Effective mass along ∇z from the ground state's density, in a hexagonal lattice with space group P3m1

In the infinite continuum, H = −∇² + (∇²√ρ)/√ρ has ground state √ρ, where

ρ = 1 − 0.2 C₁ + 0.2 C₂
C₁ = cos z
C₂ = sin(x + z) − sin(y − z) − sin(x − y − z)

The coordinates are the phases of the reciprocal basis vectors, in which ∇² = ∂x² + ∂x∂y + ∂y² + 0.5∂z². For small k along ∇z the lowest band is φ|k|². Bound φ = m/m*, which is also a mean-field condensate's superfluid fraction at this density.

Bounds are rounded outwards (lower ones down, upper ones up). Percentages come from the printed numbers.

For periodic u, the state √ρ exp(iκ(z + u)) has energy κ²J, where J = ⟨ρ|∇(z + u)|²⟩ is a mean over the cell. The best u is exact to order κ², so φ = min J/0.5. Subdividing the cell proves 0.22 ≤ ρ ≤ 1.78, so φ ≥ 0.22. By Cauchy–Schwarz, any conserved current also gives a lower bound. A uniform one gives φ ≥ 1/⟨1/ρ⟩ ≥ 0.90, and straight streamlines (Leggett) the mean of each line's harmonic mean, φ ≥ 0.91. At fixed z, ρ averages to 1 − 0.2 cos z, so the best u(z) gives the harmonic mean of that, φ ≤ 0.980.

Any u has a residual r = ∇·ρ∇(z + u), and correcting it would lower J by exactly ⟨r (−∇·ρ∇)⁻¹ r⟩. Replacing ρ there by its extremes puts the minimum between J − R/0.22 and J − R/1.78, where R = ⟨r (−∇²)⁻¹ r⟩. These seven waves are needed, with −∇²f = tf:

wave | t | mean square
f₁ = sin z | 0.5 | 1/2
f₂ = cos(x + z) + cos(y − z) + cos(x − y − z) | 1.5 | 3/2
f₃ = cos x + cos y + cos(x − y) | 1 | 3/2
f₄ = sin 2z | 2 | 1/2
f₅ = cos(x + 2z) + cos(y − 2z) + cos(x − y − 2z) | 3 | 3/2
f₆ = sin(x − 2z) − sin(y + 2z) − sin(x − y + 2z) | 3 | 3/2
f₇ = sin(2x + 2z) − sin(2y − 2z) − sin(2x − 2y − 2z) | 6 | 3/2

∇z·∇C₁ = −0.5 f₁ and ∇z·∇C₂ = 0.5 f₂. So u = 0 has r = 0.1 f₁ + 0.1 f₂ and R = 0.1²×(1/2)/0.5 + 0.1²×(3/2)/1.5 ≈ 0.02000, giving 0.818 ≤ φ ≤ 0.978, which gains nothing from below. Next vary u in f₁ and f₂.

−∇·(C₁∇f₁) = (1/2) f₄
−∇·(C₂∇f₁) = −(1/2) f₅
−∇·(C₁∇f₂) = (1/2) f₃ + f₅
−∇·(C₂∇f₂) = −(3/2) f₆ + (3/2) f₇

With coefficients c₁ and c₂, J = 0.5 − 0.1 c₁ − 0.3 c₂ + 0.25 c₁² + 2.25 c₂². Near its minimum, u = 0.2 f₁ + 0.07 f₂ has J ≈ 0.48003 and
r = −0.005 f₂ + 0.007 f₃ + 0.02 f₄ + 0.034 f₅ + 0.021 f₆ − 0.021 f₇.
Then R ≈ 0.001107 (its largest parts being 52% from f₅, 20% from f₆ and 10% from f₇), so 0.9499 ≤ φ ≤ 0.9589. The best u has the symmetry of ∇z·∇ρ, and all such waves up to a cutoff give:

symmetrized waves in u | J/0.5 ≤ | φ ≥ | φ ≤ | width/(1 − φ) | time
8 with t ≤ 1.5 | 0.9599 | 0.9510 | 0.9588 | 18% | 1 ms
19 with t ≤ 4 | 0.9581 | 0.9564 | 0.9579 | 3.5% | 1 ms
43 with t ≤ 7.5 | 0.95767 | 0.95744 | 0.95764 | 0.47% | 1 ms
96 with t ≤ 13.5 | 0.957602 | 0.957587 | 0.957601 | 0.033% | 2 ms
216 with t ≤ 25.5 | 0.95759717 | 0.95759667 | 0.95759711 | 0.0010% | 5 ms

So 1.04428051 ≤ m*/m ≤ 1.04428100. Second order in ρ − 1 gives 1 − 0.02000/0.5, which is provably too high, by about 5.7% of 1 − φ. Along ∇x, φ lies in [0.9789, 0.9790], so that direction is lighter.

Changing the modulation gives:

ρ | second order | certified φ
1 − 0.1 C₁ + 0.1 C₂ | 0.9900 | [0.9898, 0.9899]
1 + 0.2 C₂ | 0.9800 | [0.9793, 0.9794]
1 − 0.2 C₁ | 0.9800 | [0.9797, 0.9798]